Binary alloy on the bcc lattice, with V₁, V₂, V₃ and W

The infinite bcc lattice consists of the integer points (x, y, z) with all three coordinates even or all odd, with metric R² = x² + y² + z². Each site has an occupation n = 0 or 1, and H = Σ V nᵢnⱼ + Σ W nᵢnⱼnₖ, counting each pair once, with couplings labelled by symmetry class. A solute atom has n = 1, and a host atom n = 0. W acts on every image of the right triangle (0,0,0), (2,0,0), (0,2,0) (12 per site).

class | R² | example | pairs per site
1 | 3 | (0,0,0) to (1,1,1) | 4
2 | 4 | (0,0,0) to (2,0,0) | 3
3 | 8 | (0,0,0) to (2,2,0) | 6

Bound the least energy per site E₀ at each concentration θ from 0 to 1, for (V₁, V₂, V₃, W) = (3, 1, −3, −1), (3, 3, −3, 1), (8, −3, 5, −2), (−8, −6, 1, 2) and (4, 2, 2, −1).

With spatial averages θ = ⟨n⟩, P = ⟨nᵢnⱼ⟩ and T = ⟨nᵢnⱼnₖ⟩, the energy per site is E = 4V₁P₁ + 3V₂P₂ + 6V₃P₃ + 12WT. An inequality that holds in every state of a small cluster can be averaged over all the cluster's symmetry images. That makes it a linear constraint on these moments in any configuration, periodic or not. Below, a, b, c, … are the values on a cluster's sites, in order, and brackets give the classes of their pairs. Coexisting domains of two structures attain the chord between their points (θ, E). Kanamori's method proves a chord to be E₀ by writing E minus the chord as a sum of nonnegative terms.

For (3, 1, −3, −1), E = 12P₁ + 3P₂ − 18P₃ − 12T. A search of periodic cells suggests these structures, with moments (θ, P₁, P₂, P₃, T):
I: the pure host; (0, 0, 0, 0, 0); E = 0
II: solute atoms only where x ≡ 0 mod 2 (2-site cell, B2 order); (1/2, 0, 1/2, 1/2, 1/2); E = −27/2
III: the pure solute; (1, 1, 1, 1, 1); E = −15

On the pair a (0,0,0), b (2,2,0) [in class 3], L₁ = ⟨b(1−a)⟩ = θ − P₃ ≥ 0.
On the right triangle a (0,0,0), b (2,0,0), c (0,2,0) [ab, ac in class 2; bc in 3], the integer N = b+c−a has ⟨N⟩ = θ and ⟨N²⟩ = 3θ − 4P₂ + 2P₃, so N(N−1) ≥ 0 gives L₂ = θ − 2P₂ + P₃ ≥ 0.
On (0,0,0), (2,0,0), (0,2,0) [ab, ac in class 2; abc in T], ⟨ab(1−c) + ac(1−b)⟩ = 2P₂ − 2T, so L₃ = P₂ − T ≥ 0.
Chord I–II is exact, as E + 27θ = (45/2)L₁ + (9/2)L₂ + 12L₃ + 12P₁ ≥ 0.
On (0,0,0), (1,1,1) [in class 1], L₄ = ⟨(1−a)(1−b)⟩ = 1 − 2θ + P₁ ≥ 0.
Chord II–III is exact, as E − (−3θ − 12) = (45/2)L₁ + (9/2)L₂ + 12L₃ + 12L₄ ≥ 0.

A linear program at fixed θ also bounds E₀, starting from the range that the one-site moment leaves each term alone (Fréchet's inequalities). The table gives its bound at the θ of II as larger clusters are admitted, and the gap there, relative to the 45/4 by which II beats a random arrangement with the same θ, which has E = −9/4.

θ | 1/2 | gap
each term alone (Fréchet) | −15 | 13%
plus L on ≤ 3 sites | −27/2 | 0

For (3, 3, −3, 1), E = 12P₁ + 9P₂ − 18P₃ + 12T. The candidates are:
I: θ = 0, E = 0
IV: solute atoms only where x + y + z ≡ 0 mod 4 (4-site cell, D0₃ order); (1/4, 0, 0, 1/4, 0); E = −9/2
V: solute atoms only where x + y + z ≡ 0, 1 mod 4 (4-site cell, B32 order); (1/2, 1/4, 0, 1/2, 0); E = −6
VI: host atoms only where x + y + z ≡ 0 mod 4 (4-site cell, D0₃ order); (3/4, 1/2, 1/2, 3/4, 1/2); E = 3
III: θ = 1, E = 15

Chord I–IV is exact, as E + 18θ = 18L₁ + 12P₁ + 9P₂ + 12T ≥ 0.
On the tetrahedron a (0,0,0), b (2,0,0), c (1,−1,1), d (1,1,1) [ac, ad, bc, bd in 1; ab, cd in 2], N = a+b+c+d has ⟨N⟩ = 4θ and ⟨N²⟩ = 4θ + 8P₁ + 4P₂, so (N−1)(N−2) ≥ 0 gives L₅ = 1 − 4θ + 4P₁ + 2P₂ ≥ 0.
Chord IV–V is exact, as E − (−6θ − 3) = 18L₁ + 3L₅ + 3P₂ + 12T ≥ 0.
On (0,0,0), (2,0,0) [in class 2], L₆ = ⟨(1−a)(1−b)⟩ = 1 − 2θ + P₂ ≥ 0.
On (0,0,0), (2,0,0), (0,2,0) [ab, ac in 2; bc in 3; abc in T], ⟨b(1−a)(1−c) + c(1−a)(1−b)⟩ = 2θ − 2P₂ − 2P₃ + 2T, so L₇ = θ − P₂ − P₃ + T ≥ 0.
On the sites of L₅, N = a+b+c+d has ⟨N⟩ = 4θ and ⟨N²⟩ = 4θ + 8P₁ + 4P₂, so (N−2)(N−3) ≥ 0 gives L₈ = 3 − 8θ + 4P₁ + 2P₂ ≥ 0.
Chord V–VI is exact, as E − (36θ − 24) = 6L₁ + 15L₆ + 12L₇ + 3L₈ ≥ 0.
Chord VI–III is exact, as E − (48θ − 33) = 6L₁ + 12L₄ + 21L₆ + 12L₇ ≥ 0.
The formation energies E − 15θ are −33/4 (IV), −27/2 (V) and −33/4 (VI).

For (8, −3, 5, −2), E = 32P₁ − 9P₂ + 30P₃ − 24T. The candidates are:
I: θ = 0, E = 0
VII: solute atoms only where z ≡ 0 mod 3 (3-site cell, C11b order); (1/3, 0, 2/9, 1/9, 1/9); E = −4/3
II: θ = 1/2, E = −3/2
VIII: host atoms only where z ≡ 0 mod 3 (3-site cell, C11b order); (2/3, 1/3, 5/9, 4/9, 4/9); E = 25/3
III: θ = 1, E = 29

On (0,0,0), (2,0,0), (0,2,0) [bc in class 3; abc in T], L₉ = ⟨bc(1−a)⟩ = P₃ − T ≥ 0.
On the tetrahedron a (0,0,0), b (2,0,0), c (0,2,0), d (0,0,2) [ab, ac, ad in 2; bc, bd, cd in 3], N = b+c+d−a has ⟨N⟩ = 2θ and ⟨N²⟩ = 4θ − 6P₂ + 6P₃, so N(N−1) ≥ 0 gives L₁₀ = θ − 3P₂ + 3P₃ ≥ 0.
Chord I–VII is exact, as E + 4θ = 3L₂ + 24L₉ + L₁₀ + 32P₁ ≥ 0.
On the rhombus a (1,−1,−1), b (0,0,0), c (2,0,0), d (1,1,1) [ab, ac, bd, cd in 1; bc in 2; ad in 3], N = a+b+c+d has ⟨N⟩ = 4θ and ⟨N²⟩ = 4θ + 8P₁ + 2P₂ + 2P₃, so (N−1)(N−2) ≥ 0 gives L₁₁ = 1 − 4θ + 4P₁ + P₂ + P₃ ≥ 0.
Chord VII–II is exact, as E − (−θ − 1) = 5L₂ + 24L₉ + L₁₁ + 28P₁ ≥ 0.
On the sites of L₁₁, N = a+b+c+d has ⟨N⟩ = 4θ and ⟨N²⟩ = 4θ + 8P₁ + 2P₂ + 2P₃, so (N−2)(N−3) ≥ 0 gives L₁₂ = 3 − 8θ + 4P₁ + P₂ + P₃ ≥ 0.
Chord II–VIII is exact, as E − (59θ − 31) = 5L₂ + 28L₄ + 24L₉ + L₁₂ ≥ 0.
On the sites of L₁₀, N = b+c+d−a has ⟨N⟩ = 2θ and ⟨N²⟩ = 4θ − 6P₂ + 6P₃, so (N−1)(N−2) ≥ 0 gives L₁₃ = 1 − θ − 3P₂ + 3P₃ ≥ 0.
Chord VIII–III is exact, as E − (62θ − 33) = 3L₂ + 32L₄ + 24L₉ + L₁₃ ≥ 0.
The formation energies E − 29θ are −11 (VII), −16 (II) and −11 (VIII). At θ = 1/2 the linear program's bound, with Fréchet's inequalities always kept, drops from −3/2 to −2 without L₉. No other single L matters there.

For (−8, −6, 1, 2), E = −32P₁ − 18P₂ + 6P₃ + 24T. The candidates are:
I: θ = 0, E = 0
IX: host atoms only at (0,0,0), with periods (1,1,1), (−1,3,−1), (−1,−1,3) (4-site cell, space group R-3m); (3/4, 9/16, 1/2, 1/2, 1/4); E = −18
III: θ = 1, E = −20

On the tetrahedron a (0,0,0), b (2,0,0), c (0,2,0), d (0,0,2) [ab, ac, ad in class 2; abc, abd, acd in T], L₁₄ = ⟨abcd + a(1−b)(1−c)(1−d)⟩ = θ − 3P₂ + 3T ≥ 0.
On the octahedron a (1,1,−1), b (0,0,0), c (2,0,0), d (0,2,0), e (2,2,0), f (1,1,1), add these lines, whose means follow the arrows:
  4(a + f) → 8θ
  −2(ab + ac + ad + ae + bf + cf + df + ef) → −16P₁
  2af → 2P₂
  be + cd → 2P₃
  bcd + bce + bde + cde → 4T
Over 2⁶ states the least sum is 0, so L₁₅ = 4θ − 8P₁ + P₂ + P₃ + 2T ≥ 0.
On a cluster of 10 sites, optimized weights (not listed), checked on all 2¹⁰ states, give L₁₆ = 19θ − 24P₁ − 16P₂ + 6P₃ + 17T ≥ 0.
Chord I–IX is exact, as E + 24θ = (1/4)L₇ + (5/2)L₁₄ + (7/4)L₁₅ + (3/4)L₁₆ ≥ 0.
On the sites of L₁, L₁₇ = ⟨(1−a)(1−b)⟩ = 1 − 2θ + P₃ ≥ 0.
On the sites of L₃, L₁₈ = ⟨a(1−b)(1−c)⟩ = θ − 2P₂ + T ≥ 0.
Chord IX–III is exact, as E − (−8θ − 12) = 10L₇ + 4L₁₅ + 12L₁₇ + 6L₁₈ ≥ 0.
At θ = 3/4 the linear program's bound drops from −18 to −417/23 without L₁₅. No other single L matters there.

For (4, 2, 2, −1), E = 16P₁ + 6P₂ + 12P₃ − 12T. The candidates are:
I: θ = 0, E = 0
X: solute atoms only at (0,0,0), with periods (2,2,2), (2,−2,2), (−2,2,2) (8-site cell, space group Im-3m); (1/8, 0, 0, 0, 0); E = 0
XI: solute atoms only where 2x + z ≡ 0 mod 5 (5-site cell, space group I4/m); (1/5, 0, 1/15, 0, 0); E = 2/5
VII: θ = 1/3, E = 4/3
II: θ = 1/2, E = 3
XII: host atoms only at (0,0,0), (2,0,0), (0,0,2), with periods (2,2,2), (2,−2,2), (−2,2,2) (8-site cell, space group Im-3m); (5/8, 1/4, 1/2, 1/2, 1/2); E = 7
III: θ = 1, E = 22

Chord I–X is exact, as E = 6L₃ + 6L₉ + 16P₁ + 6P₃ ≥ 0.
On a (1,1,−1), b (0,0,0), c (2,0,0), d (0,2,0), e (2,2,0), f (1,−1,1), g (−1,1,1), k (1,1,1), l (3,1,1), m (1,3,1), o (0,0,2), p (2,0,2), r (0,2,2), s (2,2,2), t (1,1,3), add:
  −4(a + b + c + d + e + f + g + l + m + o + p + r + s + t) − 8k → −64θ
  4(ab + ac + ad + ae + bf + bg + bk + cf + ck + cl + dg + dk + dm + ek + el + em + fo + fp + go + gr + ko + kp + kr + ks + lp + ls + mr + ms + ot + pt + rt + st) → 128P₁
  4(ak + bc + bd + bo + ce + cp + de + dr + es + fk + gk + kl + km + kt + op + or + ps + rs) → 72P₂
  4(af + ag + al + am + be + bp + br + cd + co + cs + do + ds + ep + er + fg + fl + ft + gm + gt + lm + lt + mt + os + pr) → 96P₃
  −3(bcd + bce + bco + bcp + bde + bdo + bdr + bop + bor + cde + cep + ces + cop + cps + der + des + dor + drs + eps + ers + opr + ops + ors + prs) − 4(afk + agk + akl + akm + fgk + fkl + fkt + gkm + gkt + klm + klt + kmt) → −120T
Over 2¹⁵ states the least sum is −8, so L₁₉ = 1 − 8θ + 16P₁ + 9P₂ + 12P₃ − 15T ≥ 0.
Chord X–XI is exact, as E − ((16/3)θ − 2/3) = 2L₉ + (2/3)L₁₉ + (16/3)P₁ + 2P₃ ≥ 0.
Chord XI–VII is exact, as E − (7θ − 1) = L₁₄ + L₁₉ ≥ 0.
Chord VII–II is exact, as E − (10θ − 2) = (9/2)L₉ + (3/2)L₁₁ + (1/2)L₁₉ + 2P₁ ≥ 0.
Chord II–XII is exact, as E − (32θ − 13) = 4L₄ + 3L₈ + 12L₉ ≥ 0.
On the tetrahedron a (0,0,0), b (2,0,0), c (0,2,0), d (0,0,2) [ab, ac, ad in 2; bc, bd, cd in 3; abc, abd, acd in T], L₂₀ = ⟨bcd(1−a) + (1−a)(1−b)(1−c)(1−d)⟩ = 1 − 4θ + 3P₂ + 3P₃ − 3T ≥ 0.
Chord XII–III is exact, as E − (40θ − 18) = 16L₄ + 6L₉ + 2L₂₀ ≥ 0.
The formation energies E − 22θ are −11/4 (X), −4 (XI), −6 (VII), −8 (II) and −27/4 (XII). At θ = 1/2 the linear program's bound drops from 3 to 23/8 without L₉. No other single L matters there.

The searches whose results were kept took 2 s.